Building Bazley's bound for ¹Σ⁺, ³Σ⁺ and ³Π in BHeH⁶⁺ (line, R = 1 bohr)

Two electrons move in the continuum around fixed nuclei: He, B and H lie on a line in that order, with spacing R, where R = 1. In atomic units Ĥ = h₁ + h₂ + 1/r₁₂, with h = −∇²/2 − 2/r_He − 5/r_B − 1/r_H. Energies omit the nuclear repulsion, 5/1 + 10/1 + 2/2 = 16. The point group is C∞v, of whose rotations about the z axis only multiples of 45° are used to sort the states. In each of the sectors ¹Σ⁺ (totally symmetric), ³Σ⁺ and ³Π (transforming like x), the levels are E₀ ≤ E₁ ≤ …, with each multiplet counted once. Which configurations carry the lower bound on E₀?

Bounds are rounded outwards (lower ones down, upper ones up). Gaps and percentages come from the printed numbers.

The states of h below −2.6 are counted by the eigenvalues above 1 of its Birman–Schwinger kernel. Expanding that in 1518 Sturmians, with a bound on the rest, shows that eigenvalue number 15 is at most 0.947, so there are only 14: 6×σ + 3×π + δ. Gaussian orbitals |i⟩ approximate those, and 6×σ + 3×π + δ more, marked °, allow for correlation. Bounds on their residuals prove h ≥ Σ eᵢ|i⟩⟨i| − 2.6(1 − P), where P projects on all 28. These are the main ones used below, with their radius about the centre of charge, their mean inverse distance from each kind of centre (which shows where they sit) and their e:

orbital | √⟨r²⟩ | ⟨1/r_He⟩ | ⟨1/r_B⟩ | ⟨1/r_H⟩ | e
1σ | 0.366 | 1.01 | 4.99 | 0.99 | −15.511
2σ | 0.926 | 2.24 | 1.31 | 0.65 | −7.263
3σ | 1.15 | 0.67 | 1.40 | 1.58 | −5.733
1π | 0.954 | 0.89 | 1.39 | 0.80 | −5.608
4σ | 1.3 | 1.14 | 1.00 | 0.81 | −4.004
2π | 1.5 | 0.83 | 0.80 | 0.69 | −3.423
5σ | 1.8 | 0.87 | 0.78 | 0.60 | −3.325
3π | 2.1 | 0.54 | 0.72 | 0.55 | −2.863
6σ | 2.2 | 0.46 | 0.74 | 0.73 | −2.819
7σ° | 1.6 | 1.53 | 1.06 | 0.77 | −1.987
4π° | 1.5 | 0.75 | 1.15 | 0.87 | −1.157
9σ° | 1.5 | 2.38 | 1.06 | 0.68 | −0.963
10σ° | 1.5 | 1.47 | 2.14 | 0.79 | −0.448
6π° | 0.81 | 1.05 | 2.69 | 0.97 | 0.633
12σ° | 0.71 | 1.85 | 5.70 | 0.93 | 5.956

Without repulsion a configuration has its bare energy, the sum of its e. A state with an electron outside P is only known to lie above −15.511 − 2.6 = −18.111, a ceiling on every bound from these orbitals. Bazley's projection restores part of the repulsion: by Cauchy–Schwarz, 1/r₁₂ is at least the operator that is (Q r₁₂ Q)⁻¹ on a set Q of configurations and 0 elsewhere, so that replacement lowers every level. A bound is set either by an eigenvalue of the matrix inside Q or by something left outside. Q starts from the lowest configuration. Each later step adds the lowest one outside if that holds the bound down, and otherwise the one that gains most at that step. The first few give a certificate: with their bare energies D on a diagonal and a rounded matrix M ≥ Q r₁₂ Q, completing squares in D + M⁻¹ − x leaves as many negative ones as there are eigenvalues below x. That is done with the exact M⁻¹ and shown rounded, without terms under 0.0005, and rounding M and x can leave it a little below the table's row for the same configurations. The conclusions use each table's last row, and not these short certificates.

¹Σ⁺ has 12·13/2 (σ⊗σ) + 6·7/2 (π⊗π) + 2·3/2 (δ⊗δ) = 102 configurations. From above, 128 correlated Gaussians give −28.0561, which leaves 2.9659 to recover from bare (1σ)².

added to Q | its bare energy | bound set by | E₀ ≥ | recovered
(1σ)² | −15.511 − 15.511 = −31.022 | Q's matrix | −28.743 | 76.8%
1σ 3σ | −15.511 − 5.733 = −21.244 | Q's matrix | −28.683 | 78.9%
1σ 12σ° | −15.511 + 5.956 = −9.555 | Q's matrix | −28.644 | 80.2%
1σ 10σ° | −15.511 − 0.448 = −15.959 | Q's matrix | −28.596 | 81.8%
1σ 6σ | −15.511 − 2.819 = −18.330 | Q's matrix | −28.533 | 83.9%
1σ 2σ | −15.511 − 7.263 = −22.774 | Q's matrix | −28.506 | 84.8%
1σ 4σ | −15.511 − 4.004 = −19.515 | Q's matrix | −28.485 | 85.5%
all 102 |  | Q's matrix | −28.300 | 91.8%

For the first three, with x = −28.652:

rows of M | rows of M⁻¹, to four decimals | diagonal of D + M⁻¹ − x
0.440  −0.115  −0.064 | 2.3840  0.2790  0.2634 | 0.0140
−0.115  1.041  −0.062 | 0.2790  0.9988  0.1237 | 8.4068
−0.064  −0.062  0.645 | 0.2634  0.1237  1.5884 | 20.6854

The quadratic form is about 20.685(v₃ + 0.013v₁ + 0.006v₂)² + 8.406(v₂ + 0.033v₁)² + 0.0015v₁². Outside Q nothing is below 1σ 2σ at −22.774, so E₀ ≥ −28.652, against the table's −28.644.

³Σ⁺ has 12·11/2 (σ⊗σ) + 6·5/2 (π⊗π) + 2·1/2 (δ⊗δ) = 82 configurations. From above, 256 correlated Gaussians give −21.6717, which leaves 1.1023 to recover from bare 1σ 2σ.

added to Q | its bare energy | bound set by | E₀ ≥ | recovered
1σ 2σ | −15.511 − 7.263 = −22.774 | Q's matrix | −21.794 | 88.9%
1σ 5σ | −15.511 − 3.325 = −18.836 | Q's matrix | −21.768 | 91.3%
1σ 9σ° | −15.511 − 0.963 = −16.474 | Q's matrix | −21.754 | 92.5%
2σ 3σ | −7.263 − 5.733 = −12.996 | Q's matrix | −21.745 | 93.4%
1σ 7σ° | −15.511 − 1.987 = −17.498 | Q's matrix | −21.738 | 94.0%
1σ 4σ | −15.511 − 4.004 = −19.515 | Q's matrix | −21.731 | 94.6%
1σ 12σ° | −15.511 + 5.956 = −9.555 | Q's matrix | −21.724 | 95.3%
all 82 |  | Q's matrix | −21.685 | 98.8%

For the first three, with x = −21.756:

rows of M | rows of M⁻¹, to four decimals | diagonal of D + M⁻¹ − x
1.021  −0.236  −0.103 | 1.0289  0.1604  0.1223 | 0.0109
−0.236  1.801  −0.377 | 0.1604  0.6144  0.1823 | 3.5344
−0.103  −0.377  1.361 | 0.1223  0.1823  0.7945 | 6.0765

The quadratic form is about 6.077(v₃ + 0.020v₁ + 0.030v₂)² + 3.529(v₂ + 0.044v₁)² + 0.0014v₁². Outside Q nothing is below 1σ 3σ at −21.244, so E₀ ≥ −21.756, against the table's −21.754.

³Π has 12·6 (σ⊗π) + 6·2 (π⊗δ) = 84 configurations. From above, 256 correlated Gaussians give −19.9381, which leaves 1.1809 to recover from bare 1σ 1π.

added to Q | its bare energy | bound set by | E₀ ≥ | recovered
1σ 1π | −15.511 − 5.608 = −21.119 | Q's matrix | −20.086 | 87.5%
1σ 3π | −15.511 − 2.863 = −18.374 | Q's matrix | −20.054 | 90.2%
1σ 6π° | −15.511 + 0.633 = −14.878 | Q's matrix | −20.036 | 91.7%
1σ 4π° | −15.511 − 1.157 = −16.668 | Q's matrix | −20.017 | 93.3%
3σ 1π | −5.733 − 5.608 = −11.341 | Q's matrix | −20.011 | 93.8%
1σ 2π | −15.511 − 3.423 = −18.934 | Q's matrix | −20.007 | 94.2%
3σ 6π° | −5.733 + 0.633 = −5.100 | Q's matrix | −20.004 | 94.4%
all 84 |  | Q's matrix | −19.956 | 98.5%

For the first three, with x = −20.036:

rows of M | rows of M⁻¹, to four decimals | diagonal of D + M⁻¹ − x
0.968  −0.275  −0.088 | 1.1040  0.1856  0.2002 | 0.0210
−0.275  1.948  −0.289 | 0.1856  0.5755  0.2426 | 2.2375
−0.088  −0.289  0.753 | 0.2002  0.2426  1.4445 | 6.6025

The quadratic form is about 6.603(v₃ + 0.030v₁ + 0.037v₂)² + 2.229(v₂ + 0.080v₁)² + 0.0007v₁². Outside Q nothing is below 1σ 2π at −18.934, so E₀ ≥ −20.036.

Taking out of the full Q every configuration with an orbital of one symmetry lowers the bounds by:

orbitals | ¹Σ⁺ | ³Σ⁺ | ³Π
σ | 2.722 (to bare (1σ)²) | 1.089 (to bare 1σ 2σ) | 1.163 (to bare 1σ 1π)
π | 0.072 | 0.009 | 1.163 (to bare 1σ 1π)
δ | 0.001 | under 0.001 | 0.012

The full bounds took 13 s. In the vector that attains each (uncertified), the slack comes from the projected repulsion and from replacing h by e. Those two parts reach from the unrounded bound up to that vector's own true energy, and so need not add up to the gap to the Gaussians' upper bound. That gap is also given relative to the ionization energy (the ion's ground energy, from a separate trial function, less this level's upper bound: −15.508 + 28.056 = 12.548 for ¹Σ⁺, −15.508 + 21.671 = 6.163 for ³Σ⁺, −15.508 + 19.938 = 4.430 for ³Π).

sector | leading weights | true − projected repulsion | ⟨h₁ + h₂⟩ − bare | gap
¹Σ⁺ | (1σ)² 0.992, 1σ 3σ 0.0028, 1σ 2σ 0.0016 | 2.8813 − 2.6334 = 0.2479 | 0.0142 | 0.2439 (1.9%)
³Σ⁺ | 1σ 2σ 0.992, 1σ 5σ 0.0033, 1σ 3σ 0.0018 | 1.0682 − 1.0597 = 0.0085 | 0.0053 | 0.0133 (0.22%)
³Π | 1σ 1π 0.984, 1σ 3π 0.011, 1σ 4π° 0.0013 | 1.1261 − 1.1119 = 0.0142 | 0.0090 | 0.0179 (0.40%)